Entropy of the three-colouring problem on the NbO net

The infinite NbO net has sites A, B and C in each cell (x,y,z). The bonds are A–B, A–B(−1,−1,0), A–C, A–C(−1,0,−1), B–C(0,1,0), B–C(0,0,−1) and their translates, where a bare letter means cell 0. Each site has one of the colours a, b, c, and δᵢⱼ is 1 for equal colours and 0 otherwise. The Boltzmann weight has a factor (1 − δᵢⱼ) for each bond. Z sums these weights on a box of N sites with free boundaries. Bound p = lim (ln Z)/N, the entropy per site.

Bounds are rounded outwards (lower ones down, upper ones up), and the gaps between them come from the printed numbers.

Label sublattices by x + y + z mod 2, and give the states a, b, c independent probabilities (0, 1/2, 1/2) on A₀, B₁ and C₁; (1, 0, 0) on A₁, B₀ and C₀, which breaks no exclusion. No state has an entropy above p, so p ≥ 0.3465.

Order the sites by z, then y, then x, then letter, and write the weight as a product of one factor W per site, which depends on that site and on a few earlier ones, its shield. Summing over the last site turns its W into a number R(shield), and so on backwards, so each site multiplies Z by between min R and max R. Moving a positive factor from some sites in one W to their translates in another leaves p unchanged, and can make R more even. Each site is numbered 0, and its shield 1, 2, … is the first k of its list.
A: B(−1,−1,0), C(−1,0,−1), B(0,−1,0), C(0,0,−1), C(0,1,−1), C(−1,0,0), C(0,−1,0), B(−1,0,0), C(1,1,−1)
B: A, C(0,0,−1), C(0,1,−1), C(1,1,−1), B(−1,0,0), C(−1,1,−1), C(1,2,−1), C(1,0,−1), C(−1,0,0)
C: A, B(0,−1,0), C(−1,0,0), C(0,−1,0), C(−1,−1,0), B, B(1,−1,0), C(1,−1,0), B(−1,0,0)
Shield states are listed up to permuting the colours. States that break an exclusion within the shield cannot occur, and are left out.

With nothing moved, only the sites that interact with site 0 matter.
A: W = (1 − δ₀₁)(1 − δ₀₂), so R(aa) = 2, R(ab) = 1.
B: W = (1 − δ₀₁)(1 − δ₀₂), so R(aa) = 2, R(ab) = 1.
C: W = (1 − δ₀₁)(1 − δ₀₂), so R(aa) = 2, R(ab) = 1.
Hence 1 × 1 × 1 ≤ e^(3p) ≤ 2 × 2 × 2, and 0.000 ≤ p ≤ 0.694.

At k = 3, move factors from 1,2 of A to 0,3 of B and 1,2 of C to 0,3 of A.
A: W = (1 − δ₀₁)(1 − δ₀₂) · (2/3)^δ₁₂ · 2^δ₀₃, so R(aaa) = 2×2/3 = 4/3, R(aab) = R(abc) = 4/3 + 2/3 = 2, R(aba) = R(abb) = 1.
B: W = (1 − δ₀₁)(1 − δ₀₂) · (3/2)^δ₀₃, so R(aaa) = 2, R(aab) = 3/2 + 1 = 5/2, R(aba) = R(abb) = 1, R(abc) = 3/2.
C: W = (1 − δ₀₁)(1 − δ₀₂) · (1/2)^δ₁₂, and R = 2×1/2 = 1 always.
Hence 1 × 1 × 1 ≤ e^(3p) ≤ 2 × 5/2 × 1, and 0.000 ≤ p ≤ 0.537.

Next, arbitrary moved factors are optimized for each side separately, the lower one by a local search. The upper bound is then the Markov entropy decomposition, which replaces the entropy per site by that of a site given its shield. Gaps are relative to Δ ≈ 0.397, the midpoint of the best bounds.
k | shield states | p ≥ | p ≤ | gap/Δ | time
2 | 6 | 0.000 | 0.694 | 175% | 0.07 s
3 | 15 | 0.000 | 0.537 | 135% | 0.09 s
4 | 42 | 0.000 | 0.487 | 123% | 0.1 s
5 | 123 | 0.000 | 0.480 | 121% | 0.1 s
6 | 284 | 0.000 | 0.478 | 120% | 0.2 s
7 | 851 | 0.000 | 0.461 | 116% | 0.3 s
8 | 2,309 | 0.000 | 0.451 | 114% | 0.7 s
9 | 6,926 | 0.000 | 0.447 | 113% | 3 s

The local search found no better lower bound with the larger shields, to the digits shown. No lower bound in the table beats the product state's, so the result is 0.3465 ≤ p ≤ 0.447. The Bethe approximation, 0.4061, is not excluded by the bounds. At k = 6, the upper bound is 0.694 with nothing moved, no better with one-site factors, 0.480 with pairs and 0.478 with triples, as with all factors.